Testing second-order perturbation theory for a three-term power-law potential in three dimensions

A particle in three dimensions has H = −∇² + V with V = r²/10 − r − 8/r (ħ²/2m = 1). E₀ is its lowest energy with angular momentum ℓ = 1. Let C be the energy through second order in P = r²/10 − r. First order is too high and the second-order term is negative, which suggests E₀ ≥ C. Prove or refute this.

Bounds are rounded outwards (lower ones down, upper ones up), and in the proof C is rounded towards E₀. Gaps and percentages come from the rounded numbers as printed.

Writing ψ = rYf(r), with Y a spherical harmonic, makes f a radial function in 5 dimensions, with ∇²f = f″ + 4f′/r and weight r⁴.

Without P the state is φ = e^(−2r), at energy −4. Averaging over the normalized φ², ⟨rⁿ⁺¹⟩/⟨rⁿ⟩ = (n + 5)/4, so ⟨r⟩ = 5/4, ⟨r²⟩ = 15/8, ⟨r³⟩ = 105/32, ⟨r⁴⟩ = 105/16 and ⟨r⁵⟩ = 945/64. Then the first order is ⟨r²/10 − r⟩ = 3/16 − 5/4 = −17/16. The correction gφ solves −∇²g + 4g′ = −r²/10 + r − 17/16, and matching powers gives g = 17r²/160 − r³/120. The second order is
  ⟨g(P + 17/16)⟩ = ⟨−r⁵/1200 + 91r⁴/4800 − 221r³/1920 + 289r²/2560⟩ = −63/5120 + 637/5120 − 1547/4096 + 867/4096 = −69/1280
so C = −4 − 17/16 − 69/1280 = −6549/1280 > −5.1165.

The state f = e^(−ar) has ⟨rⁿ⁺¹⟩/⟨rⁿ⟩ = (n + 5)/(2a), and kinetic energy a². So ⟨H⟩ = a² + 3/(4a²) − 5/(2a) − 4a, which has a minimum near a = 1.73, and a = 7/4 gives E₀ ≤ 49/16 + 12/49 − 10/7 − 7 = −4015/784 < −5.1211. That is less than C, so the claim is false.

A valid lower bound. For real W(r), integrating ‖f′ + Wf‖² by parts gives H = A†A + U, with A = d/dr + W and U = V + div W − W², where div W = W′ + 4W/r (it is enough to treat f that vanish near r = 0). As A†A ≥ 0, E₀ ≥ inf U, and a number lies under U if the difference can be written with no negative term. With W = kr + b + a/r, U = (1/10 − k²)r² − (2bk + 1)r − 2ak − b² + 5k + (−2ab + 4b − 8)/r + (3a − a²)/r², and inf U is largest near a = 0.0235, b = 1.94 and k = −0.173. For W = −r/6 + 29/15 + 1/(40r),
  div W = −5/6 + 116/(15r) + 3/(40r²) and W² = r²/36 − 29r/45 + 6713/1800 + 29/(300r) + 1/(1600r²)
  U = 13r²/180 − 16r/45 − 8213/1800 − 109/(300r) + 119/(1600r²)
  r²(U + 1031/200) = 13r⁴/180 − 16r³/45 + 533r²/900 − 109r/300 + 119/1600 = (r − 1/2)²[(13/180)(r − 51/26)² + 63/5200] + (1/1200)(r − 3/2)² ≥ 0
so E₀ ≥ −1031/200 = −5.155.

So −5.1550 ≤ E₀ ≤ −5.1211, a gap of 1.1% of the kinetic energy (2.97). Numerically (uncertified) E₀ ≈ −5.13106. On the same scale the lower bound misses it by 0.81%, and the upper by 0.34%. C ≈ −5.11641 lies above the numerical E₀ by 0.49% of that scale.